Raising a lower bound a few operators at a time: one Si–N σ and one π bond and one lone pair of SiN⁻ at 2.65 Å, in a state of higher spin

SiN⁻, with its nuclei 2.65 Å apart along z. We keep 6 electrons in 5 localized RHF/cc-pVDZ orbitals, and freeze the other 16. Filled in the mean field: 1 = σ(Si–N), 2 = s(Si), 3 = π(Si–N). Empty: 4 = π*(Si–N), 5 = σ*(Si–N).

Let a_p and b_p remove an up and a down electron from orbital p, and E_pq = a_p†a_q + b_p†b_q. Then H = Σ h_pq E_pq + ½ Σ (pq|rs) (E_pq E_rs − δ_qr E_ps) is defined by these rounded integrals, with h_pq = h_qp and (pq|rs) = (qp|rs) = (rs|pq). Any others are set to zero. That can drop small repulsion integrals, apart from their mean field, which we add to h. With that and the rounding, this H is only a model of the active space. Energies are in millihartree.
h11 = −1761, h22 = −1671, h33 = −1544, h44 = −1501, h55 = −1544, h12 = −114, h15 = 138, h25 = −111, h34 = 155
(11|11) = 446, (11|22) = 250, (11|33) = 364, (11|44) = 335, (11|55) = 404, (22|22) = 418, (22|33) = 234, (22|44) = 296, (22|55) = 293, (33|33) = 367, (33|44) = 339, (33|55) = 342, (44|44) = 345, (44|55) = 337, (55|55) = 397
(12|12) = 21, (13|13) = 22, (14|14) = 12, (15|15) = 144, (23|23) = 24, (24|24) = 50, (25|25) = 43, (34|34) = 150, (35|35) = 15, (45|45) = 18
(11|12) = 28, (11|15) = −98, (11|25) = 42, (11|34) = −95, (22|12) = −10, (22|15) = 79, (22|25) = −18, (22|34) = 85, (33|12) = 16, (33|15) = −87, (33|25) = 27, (33|34) = −107, (44|12) = 10, (44|15) = −41, (44|25) = 19, (44|34) = −47, (55|12) = 19, (55|15) = −65, (55|25) = 30, (55|34) = −62
(12|15) = 3, (12|25) = 29, (12|34) = −3, (13|14) = −6, (13|23) = 6, (13|24) = 8, (13|35) = −5, (13|45) = 17, (14|23) = 3, (14|24) = 3, (14|35) = 13, (14|45) = −2, (15|25) = −6, (15|34) = 121, (23|24) = 34, (23|35) = 5, (23|45) = 6, (24|35) = 6, (24|45) = 8, (25|34) = −11

Here we take a higher spin than the mean field has, and keep the same orbitals and geometry.

E₀ is the lowest energy of this finite-basis H for N↑ = 4 up and N↓ = 2 down electrons. Write u_p = a_p†a_p and d_p = b_p†b_p for the occupations. ⟨H⟩ is linear in the moments, the expectation values of normal-ordered products, which make up the reduced density matrices (RDMs). As H is real, we can take the state to be real, so that a product and its adjoint have the same moment. Minimizing ⟨H⟩ over all values of the moments that meet a chosen set of necessary conditions is a semidefinite program, and gives a lower bound (the variational 2-RDM method, or bootstrap).

The N-representability conditions that we impose are:
- Sum rules: ⟨(N↑ − 4)X⟩ = ⟨(N↓ − 2)X⟩ = 0, where X is 1, a_p†a_q or b_p†b_q.
- Box bounds: a product of occupations has a moment between 0 and 1, and any other moment is within ±0.5.
- ⟨A†A⟩ ≥ 0 for each single operator A that is a product of one or two creators or annihilators.
- The square O†O has ⟨O†O⟩ ≥ 0 for every real combination O of the operators in a chosen basis, so that their moment matrix ⟨A†B⟩ is positive semidefinite. It has a block for each way of changing N↑ and N↓: a†a (with b†b and 1), a†b, b†a, aa, ba, bb, a†a†, a†b†, b†b†, a, b, a† and b†. Complete blocks give the P (pair), Q (hole pair) and G (particle–hole) conditions.

This H is small enough to diagonalize, so we do that first. To make a trial state, we take the main kets of the exact lowest state, and optimize and round their amplitudes. This trial state, which we don't normalize, gives an upper bound. In its kets, pq creates the singlet pair a_p†b_q† + a_q†b_p†, pp creates a_p†b_p†, and a lone p creates a_p†.
ψ = 200|11 22 3 4⟩ − 55|22 55 3 4⟩ + 38|22 33 1 5⟩ − 25|22 44 1 5⟩ − 12|13 22 4 5⟩ + 11|11 23 4 5⟩ − 9|11 55 3 4⟩ − 9|12 55 3 4⟩ + 7|11 34 2 5⟩ − 6|15 22 3 4⟩ − 4|11 33 2 5⟩ + 4|11 45 2 3⟩ − 3|22 34 1 5⟩ + 2|11 44 2 5⟩ − 2|33 44 1 2⟩ − |33 55 1 2⟩
Its energy is U ≈ −5601.268. The orbitals hold 1.81, 1.99, 1.02, 0.98 and 0.20 electrons. By the gap we mean U minus the lower bound, and by a gain or loss a rise or fall of the lower bound. We also solve with complete blocks beforehand, and use that bound and E₀ to judge our progress and decide when to stop.

We start from the 122 operators that come nearest to annihilating ψ, and add 15 by a quick search that, after each solve, takes the candidate with the highest estimated gain per operator. That gives this basis:
Block a†a: all but the constant, a1†a2, u2, u3, u4, a5†a2, a5†a3, a5†a4, d1, b1†b2, b3†b1, b3†b2, b4†b2 and b5†b1
Block a†b: all but a1†b2, a1†b5, a4†b2, a4†b3 and a5†b1
Block b†a: b1†a1, b1†a2, b1†a3, b1†a4, b1†a5, b2†a1, b2†a2, b2†a3, b2†a4, b2†a5, b3†a5, b4†a5, b5†a5
Block aa: a5a1, a5a2, a5a3, a5a4
Block ba: all but b1a1, b2a1, b1a2, b2a2, b1a3, b2a3, b1a4, b2a4 and b2a5
Block bb: all but b2b1, b3b2 and b5b2
Block a†a†: a1†a3†, a4†a5†
Block a†b†: all but a1†b4† and a5†b4†
Block b†b†: all but b1†b4†, b3†b4†, b3†b5† and b4†b5†
Block a: a5
Block b: b3, b4, b5
Block a†: a2†, a3†, a4†
Block b†: b1†, b2†
The bound is then −5622.12.

At each step we look for single operators or small groups that would rule out the current minimizer, and shortlist them, mainly by cheap estimates that use ψ. We try each candidate by solving again, and keep the one that raises the bound most per operator. Those that we show or work through are picked afterwards: the winner, and a sample that favours large gains and violations. Choices are made before rounding, and ties or very near ties are broken arbitrarily. Gains, losses and computed bounds follow from the rounded gaps, so a very small gain or loss shows as zero. Moments, matrix entries, weights and other diagnostics are each rounded from unrounded values, so they can disagree in the last digits, or show as zero when small. Numbers are computed in floating point unless they are called proved. Proved bounds are rounded outwards, and the windows between them come from the printed numbers. By the minimizer we mean the optimal moments, taken near their analytic centre if they aren't unique.

The dual solution is a certificate: it writes ⟨H⟩ as the bound plus nonnegative terms, such as weighted squares. A term's slack is its value in ψ, so the slacks add up to the gap and show where the bound, or ψ, falls short. In a tight certificate, an operator's square can therefore have a large weight only if the operator nearly annihilates ψ. A certificate's split into squares isn't unique, so squares that we quote in different places can come from different splits. If a square averages to −v at the minimizer, forcing it up to zero should raise the bound by about kv²/2, where k is its stiffness. A new operator often gains more than that, since it allows other squares too. One extra solve gives the stiffness of every square: 1/k = gᵀ(∇²Φ)⁻¹g, where g is the gradient of that average with respect to the independent moments, and Φ = −μ Σ log det is the interior-point solver's barrier, summed over the blocks and scalar inequalities, at the central path's point with μ = gap/200.

Step 1. The gap is 20.85. We try 29 candidates, and show 10.
Slack in each block or other part of the certificate, leaving out any that rounds to zero: box bounds 0.1, single operators 0.2, a†a 11.9, a†b 4.4, bb 0.2, a†b† 4.1.
Terms with most slack, taking at most one from each block: the square of b1†b5 + 0.68 a4†a3 + 0.66 b3†b4 + 0.64 a1†a5 + … with weight 149 has 10; the square of a1†b1 + 0.71 a3†b4 + 0.31 a3†b3 − 0.18 a5†b5 + … with weight 98 has 2.8.
add | lowest eigenvector of the enlarged matrix | eigenvalue −v | eigenvector's square in ψ | k | kv²/2 | gain
1 | 0.4 b2†b1 − 0.3 u1 + 0.3 b3†b4 + 0.5 + … | −0.0065 | 0.012 | 5900 | 0.12 | 0.28
u2 | 0.5 u2 + 0.4 a1†a5 + 0.4 a4†a3 + 0.3 a3†a4 + … | −0.088 | 0.030 | 600 | 2.3 | 3.74
u2, u3, b5†b1 | 0.6 a1†a5 + 0.5 u2 − 0.4 u3 + 0.3 b1†b5 + … | −0.15 | 0.014 | 400 | 4.5 | 14.47
b5†b1 | 0.6 a1†a5 − 0.4 a2†a5 + 0.3 b3†b4 + 0.2 b5†b1 + … | −0.029 | 0.0073 | 5000 | 2.1 | 6.66
a1†b2 | 0.5 a1†b1 − 0.4 a2†b1 + 0.4 a2†b5 − 0.3 a1†b2 + … | −0.0085 | 0.016 | 4300 | 0.16 | 0.65
a4†b3, a5†b1 | 0.6 a4†b3 − 0.4 a5†b1 − 0.3 a5†b5 + 0.3 a3†b4 + … | −0.081 | 0.029 | 390 | 1.3 | 3.50
b5b2 | 0.9 b5b1 − 0.3 b4b3 − 0.2 b5b2 | −0.0036 | 0.0015 | 3300 | 0.02 | 0.14
a3†a5† | 0.7 a3†a5† + 0.6 a1†a3† − 0.3 a4†a5† | −0.11 | 0 | 390 | 2.4 | 3.14
a1†b4† | 0.5 a1†b3† − 0.4 a4†b1† − 0.4 a1†b4† − 0.4 a4†b2† + … | −0.010 | 0.013 | 1900 | 0.10 | 0.29
a5†b4† | 0.6 a3†b1† + 0.5 a4†b2† − 0.4 a4†b1† + 0.3 a5†b4† + … | −0.059 | 0.038 | 600 | 1.0 | 2.25
We keep b5†b1, which moves an electron from σ(Si–N) to σ*(Si–N). To see why a1†a5 and b5†b1 go together, note that a1†a5|22 55 3 4⟩ = b5†b1|11 22 3 4⟩. These kets have amplitudes −55 and 200 in ψ, so they cancel in a1†a5 + 0.28 b5†b1. Its square averages to 0.010 in ψ, against 0.075 for a1†a5 alone.

Step 2. The gap is 14.19. We try 27 candidates, and show 10.
Slack by part: box bounds 0.1, single operators 0.1, a†a 6.8, a†b 3.4, bb 0.2, a†b† 3.6.
(a) The minimizer has ⟨u3d4⟩ = 0.060 (0.00 in ψ), ⟨a3†b1†b4a5⟩ = −0.182 (−0.11 in ψ; coefficient 26 in ⟨H⟩, counting every term with this moment), ⟨d1⟩ = 0.77, ⟨d4⟩ = 0.072 and ⟨u5d1⟩ = 0.16. For O = a3†b4 − 0.3 a5†b1,
⟨O†O⟩ = [⟨d4⟩ − ⟨u3d4⟩] + 0.09[⟨d1⟩ − ⟨u5d1⟩] + 0.6⟨a3†b1†b4a5⟩ = 0.012 + 0.055 − 0.109 = −0.042, against 0.027 in ψ.
Adding a5†b1 would give the enlarged matrix the lowest eigenvalue −0.093, whose eigenvector's square has stiffness 240, which suggests a gain of 1.0. It gains 1.96.
(b) The minimizer has ⟨u1u5⟩ = 0.32 (0.05 in ψ). For A = a1†a5, B = u2, C = d2 and D = b5†b1,
⟨A†A⟩ = ⟨u5⟩ − ⟨u1u5⟩ = 0.065
⟨A†B⟩ = ⟨u2a1†a5⟩ = −0.137, ⟨B†B⟩ = ⟨u2⟩ = 0.916
⟨A†C⟩ = ⟨d2a1†a5⟩ = −0.059, ⟨B†C⟩ = ⟨u2d2⟩ = 0.886, ⟨C†C⟩ = ⟨d2⟩ = 0.96
⟨A†D⟩ = ⟨a1†b1†b5a5⟩ = −0.191, ⟨B†D⟩ = ⟨u2b1†b5⟩ = −0.024, ⟨C†D⟩ = ⟨d2b1†b5⟩ = −0.01, ⟨D†D⟩ = ⟨d1⟩ − ⟨d1d5⟩ = 0.77
So O = A + 0.6B − 0.4C + 0.3D has ⟨O†O⟩ = −0.046, against 0.023 in ψ.
Adding u2 would give eigenvalue −0.10 and stiffness 580, so we expect 2.9. It gains 4.37.
(c) The minimizer has ⟨u5⟩ = 0.38 (0.13 in ψ) and ⟨u3a1†a5⟩ = 0.04 (−0.07 in ψ; coefficient −164 in ⟨H⟩). For A = a1†a3† and B = a3†a5†,
⟨A†A⟩ = 1 − ⟨u1⟩ − ⟨u3⟩ + ⟨u1u3⟩ = 0
⟨A†B⟩ = ⟨a1†a5⟩ − ⟨u3a1†a5⟩ = −0.10, ⟨B†B⟩ = 1 − ⟨u3⟩ − ⟨u5⟩ + ⟨u3u5⟩ = 0
So O = A + B has ⟨O†O⟩ = −0.20, against 0 in ψ.
Adding a3†a5† would give eigenvalue −0.11 and stiffness 350, so we expect 2.1. It gains 3.93.
Gains from other candidates: u3 → 4.10; a5†a2 → 0.98; a5†a3 → 0.38; b4†b2 → 0.11; a1†b2 → 0.44; b3b2 → 0.39; a5†b4† → 3.22.
We keep u2, which counts the up electrons in s(Si).

Step 3. The gap is 9.82. We try 29 candidates, and show 11.
Slack by part: a†a 4.4, a†b 2.5, bb 0.4, a†b† 2.5.
Terms with most slack: the square of a1†a5 + 0.9 b1†b5 + 0.56 b3†b4 + 0.52 a4†a3 + … with weight 169 has 2.2; the square of a3†b4 + 0.38 a4†b4 − 0.37 a2†b2 + 0.36 a3†b3 + … with weight 50 has 1.5.
(a) The minimizer has ⟨a4†b1†b4a5⟩ = 0.18 (0.01 in ψ; coefficient −4 in ⟨H⟩) and ⟨u4d1⟩ = 0.80 (0.88 in ψ). For A = a4†b1†, B = a3†b1†, C = a5†b4† and D = a5†b3†,
⟨A†A⟩ = 1 − ⟨u4⟩ − ⟨d1⟩ + ⟨u4d1⟩ = 0.079
⟨A†B⟩ = −⟨a3†a4⟩ + ⟨d1a3†a4⟩ = 0.000, ⟨B†B⟩ = 1 − ⟨u3⟩ − ⟨d1⟩ + ⟨u3d1⟩ = 0.03
⟨A†C⟩ = ⟨a4†b1†b4a5⟩ = 0.18, ⟨B†C⟩ = ⟨a3†b1†b4a5⟩ = −0.18, ⟨C†C⟩ = 1 − ⟨u5⟩ − ⟨d4⟩ + ⟨u5d4⟩ = 0.75
⟨A†D⟩ = ⟨a4†b1†b3a5⟩ = −0.23, ⟨B†D⟩ = ⟨a3†b1†b3a5⟩ = 0.02, ⟨C†D⟩ = −⟨b3†b4⟩ + ⟨u5b3†b4⟩ = 0.00, ⟨D†D⟩ = 1 − ⟨u5⟩ − ⟨d3⟩ + ⟨u5d3⟩ = 0.74
So O = A − 0.8B − 0.4C + 0.3D has ⟨O†O⟩ = −0.12, against 0.076 in ψ.
Adding a5†b4† would give eigenvalue −0.093 and stiffness 520, so we expect 2.2. It gains 3.93.
(b) The minimizer has ⟨a4†b1†b4a5⟩ = 0.18 (0.01 in ψ; coefficient −4 in ⟨H⟩), ⟨a3†b1†b4a5⟩ = −0.18 (−0.11 in ψ; coefficient 26 in ⟨H⟩), ⟨u3d4⟩ = 0.044 (0.00 in ψ), ⟨d1⟩ = 0.81, ⟨d4⟩ = 0.057, ⟨u4d4⟩ = 0.02, ⟨u5d1⟩ = 0.07 and ⟨d4a3†a4⟩ = 0.002. For O = a3†b4 − 0.8 a4†b4 − 0.4 a5†b1,
⟨O†O⟩ = [⟨d4⟩ − ⟨u3d4⟩] + 0.64[⟨d4⟩ − ⟨u4d4⟩] + 0.16[⟨d1⟩ − ⟨u5d1⟩] + 1.6⟨d4a3†a4⟩ + 0.8⟨a3†b1†b4a5⟩ − 0.64⟨a4†b1†b4a5⟩ = 0.013 + 0.024 + 0.118 + 0.003 − 0.144 − 0.115 = −0.101, against 0.061 in ψ.
Adding a5†b1 would give eigenvalue −0.077 and stiffness 490, so we expect 1.5. It gains 2.42.
Gains from other candidates: the constant → 2.45; u3 → 3.44; u4 → 0.51; a5†a3 → 0.23; a1†b2 → 0.32; a4†b3 → 1.62; b1a3, b1a4 and b2a4 → 0.65; b3b2 → 0.25; a3†a5† → 1.72.
We keep a5†b4†, which puts a pair into π*(Si–N) and σ*(Si–N). Note that a3†b1†|22 44 1 5⟩ = a5†b4†|11 22 3 4⟩. These kets have amplitudes −25 and 200 in ψ, so they cancel in a3†b1† + 0.12 a5†b4†. Its square averages to 0.0018 in ψ, against 0.015 for a3†b1† alone.

Step 4. The gap is 5.89. We try 29 candidates, and show 9.
Terms with most slack: the square of a1†a5 + 0.85 b1†b5 + 0.62 b3†b4 + 0.55 a4†a3 + … with weight 173 has 2.4; the square of a3†b4 + 0.71 a3†b3 − 0.64 a4†b4 + 0.47 a5†b5 + … with weight 49 has 0.6.
(a) The minimizer has ⟨u5⟩ = 0.218 (0.13 in ψ), ⟨u3a1†a5⟩ = −0.027 (−0.07 in ψ; coefficient −164 in ⟨H⟩), ⟨u1u3⟩ = 0.866 (0.91 in ψ), ⟨u1⟩ = 0.926, ⟨u3⟩ = 0.940, ⟨u3u5⟩ = 0.158 and ⟨a1†a5⟩ = −0.074. For O = a1†a3† + a3†a5†,
⟨O†O⟩ = [1 − ⟨u1⟩ − ⟨u3⟩ + ⟨u1u3⟩] + [1 − ⟨u3⟩ − ⟨u5⟩ + ⟨u3u5⟩] + 2[⟨a1†a5⟩ − ⟨u3a1†a5⟩] = 0.000 + 0.000 − 0.094 = −0.094, against 0 in ψ.
Adding a3†a5† would give eigenvalue −0.048 and stiffness 560, so we expect 0.65. It gains 1.45.
(b) The minimizer has ⟨u1u5⟩ = 0.14 (0.05 in ψ) and ⟨u3a1†a5⟩ = −0.03 (−0.07 in ψ; coefficient −164 in ⟨H⟩). For A = a1†a5, B = d2, C = u3 and D = b5†b1,
⟨A†A⟩ = ⟨u5⟩ − ⟨u1u5⟩ = 0.074
⟨A†B⟩ = ⟨d2a1†a5⟩ = −0.075, ⟨B†B⟩ = ⟨d2⟩ = 0.970
⟨A†C⟩ = ⟨u3a1†a5⟩ = −0.027, ⟨B†C⟩ = ⟨u3d2⟩ = 0.923, ⟨C†C⟩ = ⟨u3⟩ = 0.940
⟨A†D⟩ = ⟨a1†b1†b5a5⟩ = −0.226, ⟨B†D⟩ = ⟨d2b1†b5⟩ = −0.005, ⟨C†D⟩ = ⟨u3b1†b5⟩ = 0.014, ⟨D†D⟩ = ⟨d1⟩ − ⟨d1d5⟩ = 0.82
So O = A + 0.6B − 0.5C + 0.3D has ⟨O†O⟩ = −0.026, against 0.012 in ψ.
Adding u3 would give eigenvalue −0.037 and stiffness 850, so we expect 0.58. It gains 2.42.
(c) The minimizer has ⟨u3d4⟩ = 0.024 (0.000 in ψ). For A = a3†b4 and B = a5†b1,
⟨A†A⟩ = ⟨d4⟩ − ⟨u3d4⟩ = 0.0123
⟨A†B⟩ = −⟨a3†b1†b4a5⟩ = 0.106, ⟨B†B⟩ = ⟨d1⟩ − ⟨u5d1⟩ = 0.77
So O = A − 0.14B has ⟨O†O⟩ = −0.0023, against 0.00029 in ψ.
Adding a5†b1 would give eigenvalue −0.018 and stiffness 1900, so we expect 0.31. It gains 0.60.
Gains from other candidates: d1 → 1.46; b3†b2 → 0.06; a4†b3 → 1.13; b1a1, b1a2 and b2a2 → 0.09; a1†a4† → 1.20; a1†b4† → 0.16.
We keep u3, which counts the up electrons in π(Si–N).

Step 5. The gap is 3.47. We try 29 candidates, and show 12.
Slack by part: box bounds 0.10, single operators 0.10, a†a 2.41, a†b 0.12, bb 0.15, a†b† 0.59.
(a) The minimizer has ⟨u4d3⟩ = 0.029 (0.002 in ψ), ⟨d1⟩ = 0.86, ⟨d3⟩ = 0.058, ⟨u5d1⟩ = 0.02 and ⟨a4†b1†b3a5⟩ = −0.184. For O = a4†b3 − 0.2 a5†b1,
⟨O†O⟩ = [⟨d3⟩ − ⟨u4d3⟩] + 0.04[⟨d1⟩ − ⟨u5d1⟩] + 0.4⟨a4†b1†b3a5⟩ = 0.0290 + 0.0336 − 0.0736 = −0.0110, against 0.0004 in ψ.
Adding a4†b3 and a5†b1 would give eigenvalue −0.032 and stiffness 460, so we expect 0.24. They gain 0.77, and separately they gain 0.34 and 0.40.
(b) The minimizer has ⟨u1d5⟩ = 0.021 (0.005 in ψ), ⟨d5⟩ = 0.071 and ⟨a1†b1†b5a5⟩ = −0.238. For O = a1†b5 − 0.3 a5†b1,
⟨O†O⟩ = [⟨d5⟩ − ⟨u1d5⟩] + 0.09[⟨d1⟩ − ⟨u5d1⟩] + 0.6⟨a1†b1†b5a5⟩ = 0.0500 + 0.0756 − 0.1428 = −0.0172, against 0.0023 in ψ.
Adding a1†b5 and a5†b1 would give eigenvalue −0.023 and stiffness 1900, so we expect 0.50. They gain 1.76, and separately they gain 0.33 and 0.40.
(c) The minimizer has ⟨b1†b5⟩ = −0.016 (−0.002 in ψ; coefficient 276 in ⟨H⟩) and ⟨u3d1⟩ = 0.858 (0.884 in ψ). For A = a3†b1†, B = a3†b5†, C = a1†b4† and D = a5†b4†,
⟨A†A⟩ = 1 − ⟨u3⟩ − ⟨d1⟩ + ⟨u3d1⟩ = 0.0144
⟨A†B⟩ = −⟨b1†b5⟩ + ⟨u3b1†b5⟩ = 0.0010, ⟨B†B⟩ = 1 − ⟨u3⟩ − ⟨d5⟩ + ⟨u3d5⟩ = 0.0148
⟨A†C⟩ = ⟨a1†b4†b1a3⟩ = −0.0003, ⟨B†C⟩ = ⟨a1†b4†b5a3⟩ = −0.0302, ⟨C†C⟩ = 1 − ⟨u1⟩ − ⟨d4⟩ + ⟨u1d4⟩ = 0.073
⟨A†D⟩ = ⟨a3†b1†b4a5⟩ = −0.101, ⟨B†D⟩ = ⟨a3†b5†b4a5⟩ = 0.002, ⟨C†D⟩ = −⟨a1†a5⟩ + ⟨d4a1†a5⟩ = 0.074, ⟨D†D⟩ = 1 − ⟨u5⟩ − ⟨d4⟩ + ⟨u5d4⟩ = 0.85
So O = A − B − 0.5C + 0.2D has ⟨O†O⟩ = −0.0065, against 0.0052 in ψ.
Adding a1†b4† would give eigenvalue −0.0089 and stiffness 4400, so we expect 0.17. It gains 0.31.
Gains from other candidates: a1†a2 → 0.37; a5†a2 → 0.33; a5†a4 → 0.12; d1 → 0.14; a1†b5 → 0.33; a4†b3 → 0.34; a5†b1 → 0.40; b1a1 → 0.06; b5b2 → 0.14.
We keep a1†b5 and a5†b1. Note that a1†b5|22 55 3 4⟩ = −a5†b1|11 22 3 4⟩. These kets have amplitudes −55 and 200 in ψ, so they cancel in a1†b5 − 0.28 a5†b1. Its square averages to 0.0018 in ψ, against 0.068 for a1†b5 alone. The new certificate has a5†b1 in the square of a1†b5 − 0.45 a5†b5 + 0.36 a1†b1 − 0.32 a5†b1 + …, with weight 130, and its cross terms with a5†b1 supply 83 of the coefficient 288 of ⟨a1†b1†b5a5⟩ in ⟨H⟩.

Step 6. The gap is 1.706. We try 28 candidates.
Slack by part: a†a 1.11, a†b 0.15, bb 0.06, a†b† 0.39.
Terms with most slack: the square of a1†a5 + 0.85 a3†a4 + 0.78 b3†b4 + 0.68 b1†b5 + … with weight 118 has 0.70; the square of a2†b2† − 0.14 a2†b1† + 0.13 a4†b4† − 0.1 a5†b2† + … with weight 353 has 0.16.
The off-diagonal moments that lower the minimizer's energy most, relative to ψ, are ⟨b2†b5⟩ = 0.019 (0.013 in ψ; coefficient −222 in ⟨H⟩), ⟨a2†b2†b5a5⟩ = −0.055 (−0.039 in ψ; coefficient 86 in ⟨H⟩) and ⟨b1†b5⟩ = −0.006 (−0.002 in ψ; coefficient 276 in ⟨H⟩).
As a check, we then solve for each operator not yet in block a†a, with these gains: the constant → 0.299; a1†a2 → 0.221; u4 → 0.299; a5†a2 → 0.158; a5†a3 → 0.067; a5†a4 → 0.179; d1 → 0.299; b1†b2 → 0.055; b3†b1 → 0.328; b3†b2 → 0.019; b4†b2 → 0.018.
And for each not yet in block a†b: a1†b2 → 0.107; a4†b2 → 0.261; a4†b3 → 0.202.
And for each not yet in block bb: b2b1 → 0.158; b3b2 → 0.156; b5b2 → 0.023.
And for each not yet in block a†a†: a1†a2† → 0.000; a1†a4† → 0.152; a1†a5† → 0.000; a2†a3† → 0.006; a2†a4† → 0.096; a2†a5† → 0.000; a3†a4† → 0.000; a3†a5† → 0.001.
And for each not yet in block a†b†: a1†b4† → 0.065.
The same check in block ba gives only gains that round to zero.
The best of these is also the best of our candidates. We keep b3†b1, which moves an electron from σ(Si–N) to π(Si–N). Note that a4†a5|22 33 1 5⟩ = −b3†b1|11 22 3 4⟩. These kets have amplitudes 38 and 200 in ψ, so they cancel in a4†a5 + 0.19 b3†b1. Its square averages to 0.0012 in ψ, against 0.032 for a4†a5 alone.

Step 7. The gap is 1.378. We try 23 candidates, and show 8.
add | eigenvector | −v | in ψ | k | kv²/2 | gain
a1†a2 | 0.7 b2†b1 + 0.3 u1 − 0.3 b3†b4 − 0.3 a1†a2 + … | −0.0026 | 0.0010 | 38000 | 0.13 | 0.178
u4 | 0.4 a2†a5 − 0.4 u4 + 0.3 u2 − 0.3 d3 + … | −0.0031 | 0.00029 | 16000 | 0.077 | 0.175
d1 | 0.4 a2†a5 − 0.4 d3 + 0.3 u2 − 0.3 d1 + … | −0.0012 | 0.00049 | 74000 | 0.053 | 0.175
a4†b2 | 0.6 a4†b5 − 0.5 a3†b5 − 0.4 a3†b1 − 0.3 a4†b2 + … | −0.0032 | 0.0011 | 19000 | 0.10 | 0.221
a4†b3 | 0.7 a4†b3 − 0.6 a5†b5 − 0.2 a2†b5 − 0.2 a2†b2 + … | −0.0065 | 0.00049 | 2000 | 0.042 | 0.153
b2b1, b5b2 | 0.8 b4b3 − 0.6 b5b1 + 0.1 b5b2 + 0.03 b2b1 | −0.0021 | 0.00080 | 9300 | 0.021 | 0.048
b3b2 | 0.7 b3b1 − 0.5 b4b1 − 0.4 b5b4 − 0.3 b3b2 + … | −0.0024 | 0.00079 | 24000 | 0.069 | 0.181
a1†a4† | 0.7 a1†a4† − 0.7 a1†a3† + 0.05 a4†a5† | −0.0024 | 0 | 18000 | 0.052 | 0.103
We keep a4†b2, which moves an electron from s(Si) to π*(Si–N) and flips its spin.

Step 8. The gap is 1.157. We try 25 candidates, and show 11.
Terms with most slack: the square of a1†a5 + 0.85 a3†a4 + 0.74 b3†b4 + 0.6 b1†b5 + … with weight 123 has 0.53.
(a) The minimizer has ⟨a4†b5†b3a5⟩ = 0.000 (0.005 in ψ; coefficient 0 in ⟨H⟩) and ⟨u4d3⟩ = 0.008 (0.002 in ψ). For A = a4†b3, B = a5†b5 and C = a5†b1,
⟨A†A⟩ = ⟨d3⟩ − ⟨u4d3⟩ = 0.036
⟨A†B⟩ = −⟨a4†b5†b3a5⟩ = 0.0001, ⟨B†B⟩ = ⟨d5⟩ − ⟨u5d5⟩ = 0.001
⟨A†C⟩ = −⟨a4†b1†b3a5⟩ = 0.174, ⟨B†C⟩ = ⟨b1†b5⟩ − ⟨u5b1†b5⟩ = −0.027, ⟨C†C⟩ = ⟨d1⟩ − ⟨u5d1⟩ = 0.86
So O = A − B − 0.2C has ⟨O†O⟩ = −0.0092, against 0.0017 in ψ.
Adding a4†b3 would give eigenvalue −0.0068 and stiffness 1600, so we expect 0.037. It gains 0.126.
(b) The minimizer has ⟨d1d3⟩ = 0.005 (0.001 in ψ) and ⟨a4†b1†b3a5⟩ = −0.174 (−0.165 in ψ; coefficient 34 in ⟨H⟩). For A = b1†b3, B = b1†b4 and C = a5†a4,
⟨A†A⟩ = ⟨d3⟩ − ⟨d1d3⟩ = 0.0386
⟨A†B⟩ = ⟨b3†b4⟩ − ⟨d1b3†b4⟩ = −0.0122, ⟨B†B⟩ = ⟨d4⟩ − ⟨d1d4⟩ = 0.0147
⟨A†C⟩ = ⟨a4†b1†b3a5⟩ = −0.1740, ⟨B†C⟩ = ⟨a4†b1†b4a5⟩ = 0.013, ⟨C†C⟩ = ⟨u4⟩ − ⟨u4u5⟩ = 0.862
So O = A + 0.6B + 0.2C has ⟨O†O⟩ = −0.0027, against 0.0013 in ψ.
Adding a5†a4 would give eigenvalue −0.0042 and stiffness 9600, so we expect 0.085. It gains 0.173.
(c) The minimizer has ⟨u1u4⟩ = 0.887 (0.893 in ψ) and ⟨u1a3†a4⟩ = 0.0115 (0.0095 in ψ; coefficient −178 in ⟨H⟩). For A = a1†a3† and B = a1†a4†,
⟨A†A⟩ = 1 − ⟨u1⟩ − ⟨u3⟩ + ⟨u1u3⟩ = 0
⟨A†B⟩ = −⟨a3†a4⟩ + ⟨u1a3†a4⟩ = 0.0025, ⟨B†B⟩ = 1 − ⟨u1⟩ − ⟨u4⟩ + ⟨u1u4⟩ = 0
So O = A − B has ⟨O†O⟩ = −0.0050, against 0 in ψ.
Adding a1†a4† would give eigenvalue −0.0025 and stiffness 15000, so we expect 0.047. It gains 0.106.
Gains from other candidates: a1†a2 → 0.171; b1†b2 → 0.023; a1†b2 → 0.079; b1a3, b2a3 and b1a4 → 0.004; b1a3 and b1a4 → 0.002; b3b2 → 0.140; b5b2 → 0.006; a2†a4† → 0.064.
We keep a5†a4, which moves an electron from π*(Si–N) to σ*(Si–N). Note that b1†b3|22 33 1 5⟩ = −a5†a4|11 22 3 4⟩. These kets have amplitudes 38 and 200 in ψ, so they cancel in b1†b3 + 0.19 a5†a4. Its square averages to 0.0019 in ψ, against 0.033 for b1†b3 alone. The new certificate has a5†a4 in the square of b1†b3 + 0.92 a2†a4 + 0.76 b5†b4 + 0.21 a5†a4 + …, with weight 21, and its cross terms with a5†a4 supply 8.8 of the coefficient 34 of ⟨a4†b1†b3a5⟩ in ⟨H⟩.

Step 9. The gap is 0.984. We try 21 candidates, and show 8.
Slack by part: a†a 0.61, a†b 0.11, bb 0.06, a†b† 0.20.
add | eigenvector | −v | in ψ | k | kv²/2 | gain
a1†a2 | 0.5 b2†b1 − 0.4 b3†b4 − 0.3 a4†a3 − 0.2 a1†a2 + … | −0.0020 | 0.00075 | 42000 | 0.084 | 0.156
u4 | 0.7 a2†a5 − 0.3 u4 − 0.3 d3 + 0.3 b1†b5 + … | −0.0015 | 0.00028 | 14000 | 0.016 | 0.041
a5†a3 | 0.6 b1†b4 + 0.5 b2†b3 + 0.5 b1†b3 + 0.08 a5†a3 + … | −0.0015 | 0.00035 | 20000 | 0.023 | 0.040
d1 | 0.6 a2†a5 − 0.4 d3 − 0.3 d4 − 0.3 d1 + … | −0.00059 | 0.00017 | 110000 | 0.019 | 0.041
a4†b3 | 0.7 a5†b5 − 0.7 a4†b3 + 0.1 a2†b5 + 0.1 a5†b1 + … | −0.0048 | 0.00034 | 1800 | 0.021 | 0.084
b3b2 | 0.7 b3b1 − 0.5 b4b1 − 0.5 b5b4 − 0.2 b3b2 + … | −0.0019 | 0.00048 | 30000 | 0.054 | 0.126
a1†a4† | 0.7 a1†a4† − 0.7 a1†a3† − 0.2 a4†a5† | −0.0032 | 0 | 14000 | 0.072 | 0.140
a2†a3† | 0.7 a2†a3† − 0.7 a1†a3† + 0.1 a4†a5† | −0.0014 | 0 | 11000 | 0.011 | 0.013
We keep a1†a2, which moves an electron from s(Si) to σ(Si–N).

Step 10. The gap is 0.828. We try 19 candidates, and show 10.
add | eigenvector | −v | in ψ | k | kv²/2 | gain
1 | 0.5 a2†a5 + 0.3 b1†b5 + 0.3 a1†a5 − 0.5 + … | −0.00051 | 0.00013 | 330000 | 0.043 | 0.057
a5†a2 | 0.5 a1†a5 + 0.5 b1†b5 − 0.4 b2†b5 − 0.05 a5†a2 + … | −0.00062 | 0.00057 | 87000 | 0.017 | 0.057
b1†b2 | 0.6 a2†a1 − 0.3 d4 − 0.3 b3†b4 − 0.1 b1†b2 + … | −0.00053 | 0.00049 | 50000 | 0.007 | 0.017
b3†b2 | 0.6 a4†a5 + 0.4 a4†a1 − 0.4 a3†a5 − 0.04 b3†b2 + … | −0.00095 | 0.0011 | 17000 | 0.008 | 0.018
a4†b3 | 0.7 a5†b5 − 0.7 a4†b3 − 0.1 a1†b1 + 0.1 a5†b1 + … | −0.0053 | 0.00024 | 1800 | 0.025 | 0.068
b3b2 | 0.7 b3b1 − 0.5 b5b4 − 0.5 b4b1 − 0.2 b3b2 + … | −0.0018 | 0.00046 | 31000 | 0.050 | 0.109
a1†a4† | 0.7 a1†a4† − 0.7 a1†a3† − 0.2 a4†a5† | −0.0020 | 0 | 17000 | 0.034 | 0.066
a2†a4† | 0.7 a2†a4† + 0.6 a4†a5† + 0.4 a1†a3† | −0.0023 | 0 | 11000 | 0.029 | 0.038
a3†a5† | 0.7 a3†a5† + 0.7 a1†a3† + 0.3 a4†a5† | −0.0013 | 0 | 13000 | 0.011 | 0.023
a1†b4† | 0.6 a3†b2† + 0.5 a3†b5† + 0.3 a4†b1† + 0.3 a1†b4† + … | −0.00050 | 0.00019 | 16000 | 0.002 | 0.010
We keep b3b2, which takes a pair from s(Si) and π(Si–N).

Step 11. The gap is 0.719. We try 19 candidates, and show 7.
Slack by part: a†a 0.48, a†b 0.09, bb 0.01, a†b† 0.14.
Terms with most slack: the square of a1†a5 + 0.7 a3†a4 + 0.65 b3†b4 + 0.5 b1†b5 + … with weight 149 has 0.34; the square of a2†b2† + 0.14 a4†b3† − 0.12 a5†b2† − 0.12 a2†b1† + … with weight 348 has 0.07.
add | eigenvector | −v | in ψ | k | kv²/2 | gain
1 | 0.5 a2†a5 + 0.3 b1†b5 + 0.3 b2†b5 − 0.5 + … | −0.00054 | 0.00011 | 270000 | 0.039 | 0.063
b1†b2 | 0.5 a2†a1 + 0.4 b2†b5 − 0.3 b3†b4 − 0.1 b1†b2 + … | −0.00057 | 0.00049 | 44000 | 0.007 | 0.016
a1†b2 | 0.5 a2†b1 − 0.4 a3†b4 + 0.4 a2†b2 + 0.3 a1†b2 + … | −0.0012 | 0.00013 | 22000 | 0.016 | 0.078
a4†b3 | 0.7 a5†b5 − 0.7 a4†b3 − 0.2 a1†b1 + 0.1 a3†b4 + … | −0.0049 | 0.00006 | 2000 | 0.024 | 0.066
b2b1 | b4b3 − 0.07 b5b1 + 0.03 b2b1 | −0.00077 | 0.00036 | 71000 | 0.021 | 0.029
b5b2 | 0.8 b4b3 − 0.5 b5b1 + 0.1 b5b2 | −0.00031 | 0.00061 | 12000 | 0.001 | 0.002
a2†a4† | 0.7 a2†a4† + 0.6 a4†a5† + 0.4 a1†a3† | −0.0025 | 0 | 12000 | 0.038 | 0.053
We keep a1†b2, which moves an electron from s(Si) to σ(Si–N) and flips its spin. The new certificate has a1†b2 in the square of a1†b5 − 0.88 a2†b2 − 0.7 a2†b1 − 0.32 a1†b2 + …, with weight 77, and its cross terms with a1†b2 supply 49 of the coefficient 84 of ⟨u1b2†b5⟩ in ⟨H⟩.

Step 12. The gap is 0.641. We try 21 candidates, and show 9.
add | eigenvector | −v | in ψ | k | kv²/2 | gain
1 | 0.6 a2†a5 + 0.3 u2 + 0.2 b1†b5 − 0.5 + … | −0.00039 | 0.00010 | 280000 | 0.021 | 0.041
u4 | 0.7 a2†a5 − 0.3 u4 − 0.3 d3 + 0.3 b1†b5 + … | −0.00081 | 0.00021 | 43000 | 0.014 | 0.041
a4†b3 | 0.7 a4†b3 − 0.6 a5†b5 − 0.2 a1†b5 + 0.1 a2†b1 + … | −0.0047 | 0.00009 | 2300 | 0.025 | 0.074
b1a3, b2a3, b1a4, b2a4 | 0.6 b4a5 + 0.6 b3a5 + 0.4 b3a1 + 0.3 b5a4 + … | −0.00054 | 0.00056 | 11000 | 0.002 | 0.003
b2b1 | b4b3 − 0.1 b5b1 + 0.03 b2b1 | −0.00080 | 0.00038 | 77000 | 0.025 | 0.036
a1†a4† | 0.7 a1†a4† − 0.6 a1†a3† − 0.3 a4†a5† | −0.0015 | 0 | 21000 | 0.024 | 0.040
a1†a4†, a2†a3†, a2†a4†, a3†a5† | 0.5 a2†a4† + 0.5 a2†a3† − 0.4 a1†a4† + 0.4 a4†a5† + … | −0.0036 | 0 | 8100 | 0.052 | 0.346
a2†a4† | 0.7 a2†a4† + 0.6 a4†a5† + 0.3 a1†a3† | −0.0022 | 0 | 12000 | 0.029 | 0.043
a1†b4† | 0.6 a3†b5† − 0.5 a4†b2† − 0.4 a4†b5† + 0.3 a1†b4† + … | −0.0010 | 0.00004 | 22000 | 0.011 | 0.025
We keep a1†a4†, a2†a3†, a2†a4† and a3†a5†. The new certificate has a1†a4† in the square of a1†a4† + 0.33 a4†a5† − 0.18 a1†a3† − 0.11 a2†a4† + …, with weight 315, and its cross terms with a1†a4† supply 209 of the coefficient 276 of ⟨a1†a5⟩ in ⟨H⟩.

With 16 operators added, the bound is −5601.563 and the gap is 0.295. We stop here, because little is left to gain in this way.

To judge what completing one block would gain, we can add up kv²/2 over the negative eigenvectors that it would have at the last minimizer:
block | lowest eigenvalue | Σ kv²/2 | gain
a†a | −0.0011 | 0.071 | 0.150
a†b | −0.0012 | 0.005 | 0.031
b†a | 0.0010 | 0 | 0.000
aa | 0.052 | 0 | 0.000
ba | 0.0002 | 0 | 0.000
bb | −0.00041 | 0.004 | 0.009
a†a† | −0.00079 | 0.001 | 0.003
a†b† | −0.00058 | 0.008 | 0.022
b†b† | 0.0005 | 0 | 0.000
Completing every block, which gives all of P, Q and G, would leave a gap of 0.123. Adding the T1 and T2 conditions as well, ⟨O†O + OO†⟩ ≥ 0 for every cubic O, would leave 0.092.

To see which of the first 11 choices still matter, we take each out of the final basis in turn:
operators | gain when added | loss if removed now
b5†b1 | 6.66 | 1.860
u2 | 4.37 | 0.013
a5†b4† | 3.93 | 0.517
u3 | 2.42 | 0.009
a1†b5, a5†b1 | 1.76 | 1.849
b3†b1 | 0.328 | 0.123
a4†b2 | 0.221 | 0.167
a5†a4 | 0.173 | 0.046
a1†a2 | 0.156 | 0.006
b3b2 | 0.109 | 0.084
a1†b2 | 0.078 | 0.141

The sum-of-squares certificate for the conditions that we chose, rounded to rational numbers and verified in exact arithmetic, proves E₀ ≥ −5601.564. These are some of its main squares:
weight | operator | slack
377 | a2†b2† + 0.17 a1†b1† + 0.12 a4†b4† + 0.11 a3†b3† + … | 0.019
191 | a1†b5 − 0.31 a5†b1 − 0.28 a2†b1 − 0.25 a2†b2 + … | 0.004
176 | a1†a5 + 0.64 a3†a4 + 0.59 b3†b4 + 0.41 a4†a3 + … | 0.118
91 | a3†b3† + 0.61 a4†b4† − 0.41 a4†b3† − 0.27 a3†b4† + … | 0.002
67 | a1†b1† − 0.83 a2†b5† − 0.69 a5†b1† − 0.54 a2†b1† + … | 0.004
46 | a3†b1† − 0.78 a4†b1† + 0.44 a4†b5† + 0.33 a1†b3† + … | 0.003
Since a2†b2† puts an electron into the nearly full s(Si), it nearly annihilates ψ, and its square averages to only 0.0018 there.

With the trial state, we have proved −5601.564 ≤ E₀ ≤ −5601.268, a window of 0.296. Our earlier diagonalization gave E₀ ≈ −5601.360, so the lower bound is off by 0.204 and the upper by 0.092.